A particle in a polyiamond of 39 triangles

·· ▼A ▲B ▼C ▲D ·· ▲E ·· ▲F ··
·· ▲G ▼H ▲I ▼J ▲K ▼L ▲M ▼N ··
▲O ▼P ▲Q ▼R ▲S ▼T ▲U ▼V ▲W ▼X
·· ▲Y ▼Z ▲a ▼b ▲c ▼d ▲e ▼f ··
▲g ▼h ▲i ▼j ▲k ▼l ▲m ·· ·· ··

These equilateral triangles of side 1 are joined along their common edges. Bound the lowest eigenvalue λ₁ of the continuum −∇² with hard walls. How fast do the bounds converge?

Bounds are rounded outwards (lower ones down, upper ones up), and the tabulated levels μ are rounded down. Gaps and errors come from the printed numbers.

The area is 39√3/4, so Faber–Krahn gives λ₁ ≥ 1.075. Along the three lattice directions, chord lengths ℓ are at most (5, 5, 5) in R and S; (5, 5, 4) in I, Q, T, U, b, c and l; (5, 4, 4) in J, K, Z, a, d, j and k. Each chord costs at least π²/ℓ², |∇ψ|² is 2/3 of the three squared derivatives' sum, and no triangle, listed or not, has a smaller Σ1/ℓ² than the first, so λ₁ ≥ (2π²/3)(1/25 + 1/25 + 1/25) ≥ 0.7895.

Crouzeix–Raviart functions are linear on each triangle and match only at edge midpoints. Their lowest level μ obeys μu = 16u − 4s, where s sums u over the other edges of an edge's two triangles. By Collatz–Wielandt, the largest s/u for any positive u on the 47 inner edges bounds μ from below:

edge | u | s | s/u ≤
AB | 14 | 17 + 33 = 50 | 3.572
BC | 17 | 14 + 33 + 16 = 63 | 3.706
BH | 33 | 14 + 17 + 33 + 57 = 121 | 3.667
CD | 16 | 17 + 41 = 58 | 3.625
DJ | 41 | 16 + 66 + 68 = 150 | 3.659
EL | 29 | 61 + 45 = 106 | 3.656
FN | 8 | 28 | 3.500
GH | 33 | 33 + 29 + 57 = 119 | 3.607
GP | 29 | 33 + 22 + 52 = 107 | 3.690
HI | 57 | 33 + 33 + 66 + 79 = 211 | 3.702
IJ | 66 | 41 + 57 + 79 + 68 = 245 | 3.713
IR | 79 | 57 + 66 + 77 + 93 = 293 | 3.709
JK | 68 | 41 + 66 + 61 + 84 = 252 | 3.706
KL | 61 | 29 + 68 + 84 + 45 = 226 | 3.705
KT | 84 | 68 + 61 + 96 + 86 = 311 | 3.703
LM | 45 | 29 + 61 + 28 + 49 = 167 | 3.712
MN | 28 | 8 + 45 + 49 = 102 | 3.643
MV | 49 | 45 + 28 + 67 + 42 = 182 | 3.715
OP | 22 | 29 + 52 = 81 | 3.682
PQ | 52 | 29 + 22 + 77 + 62 = 190 | 3.654
QR | 77 | 79 + 52 + 62 + 93 = 286 | 3.715
QZ | 62 | 52 + 77 + 38 + 62 = 229 | 3.694
RS | 93 | 79 + 77 + 96 + 93 = 345 | 3.710
ST | 96 | 84 + 93 + 93 + 86 = 356 | 3.709
Sb | 93 | 93 + 96 + 77 + 78 = 344 | 3.699
TU | 86 | 84 + 96 + 67 + 70 = 317 | 3.687
UV | 67 | 49 + 86 + 70 + 42 = 247 | 3.687
Ud | 70 | 86 + 67 + 65 + 41 = 259 | 3.700
VW | 42 | 49 + 67 + 17 + 21 = 154 | 3.667
WX | 17 | 42 + 21 = 63 | 3.706
Wf | 21 | 42 + 17 + 17 = 76 | 3.620
YZ | 38 | 62 + 17 + 62 = 141 | 3.711
Yh | 17 | 38 + 9 + 14 = 61 | 3.589
Za | 62 | 62 + 38 + 77 + 53 = 230 | 3.710
ab | 77 | 93 + 62 + 53 + 78 = 286 | 3.715
aj | 53 | 62 + 77 + 26 + 29 = 194 | 3.661
bc | 78 | 93 + 77 + 65 + 52 = 287 | 3.680
cd | 65 | 70 + 78 + 52 + 41 = 241 | 3.708
cl | 52 | 78 + 65 + 28 + 22 = 193 | 3.712
de | 41 | 70 + 65 + 17 = 152 | 3.708
ef | 17 | 21 + 41 = 62 | 3.648
gh | 9 | 17 + 14 = 31 | 3.445
hi | 14 | 17 + 9 + 26 = 52 | 3.715
ij | 26 | 53 + 14 + 29 = 96 | 3.693
jk | 29 | 53 + 26 + 28 = 107 | 3.690
kl | 28 | 52 + 29 + 22 = 103 | 3.679
lm | 22 | 52 + 28 = 80 | 3.637

So μ ≥ 16 − 4×26/7 = 8/7, from MV, QR, ab and hi. Liu's bound 1/λ₁ ≤ 1/μ + (0.1893h)² allows for what such functions miss on triangles of side h. With h = 1 it gives λ₁ ≥ 1.097. From above, take a continuous piecewise linear ψ with these values on the lattice with h = 1/2, where dots lie on the wall:

     ·   ·   ·   ·   ·       ·       ·
       ·   2   3   3   ·   ·   ·   ·   ·
         ·   5   8   6   ·   3   ·   0   ·
       ·   6  11  13  11   9   6   2   ·
     ·   5  11  16  17  15  12   7   ·   ·   ·
   ·   2   8  15  19  19  16  11   6   2   ·
 ·   ·   ·  11  17  19  17  13   8   3   ·
       ·   6  12  16  15  11   6   3   ·
     ·   3   7  11  11   8   ·   ·   ·
   ·   1   3   5   6   5   2   ·
 ·   ·   ·   ·   ·   ·   ·   ·   ·

With Σψ² = 5858 and Σψψ′ = 15908 over neighbouring pairs, λ₁ ≤ 32(17574 − 15908)/(17574 + 15908) ≤ 1.593. On finer meshes, the same two methods give:

h | edges | μ | lower | upper | gap/upper | time
1/2 | 211 | 1.3480 | 1.3319 | 1.5813 | 16% | 10 ms
1/4 | 890 | 1.406248 | 1.40183 | 1.49844 | 6.4% | 20 ms
1/8 | 3652 | 1.43080 | 1.42965 | 1.46869 | 2.7% | 60 ms
1/16 | 14792 | 1.441189 | 1.44089 | 1.45712 | 1.1% | 1.0 s (also bounding λ₂ to λ₅)

Given λ₂ ≥ 3.31 from the last mesh, Lehmann–Goerisch with 3085 quartic functions narrows this to 1.448929 ≤ λ₁ ≤ 1.448998.

Against λ₁ ≈ 1.44896, halving h divides the lower bound's error by 2.48, 2.44 and 2.39 in turn, and the upper bound's by 2.67, 2.51 and 2.42. The widest corners are 300°, where ψ grows as r^(3/5), so the factor should tend to 2^(6/5) = 2.30 rather than 4.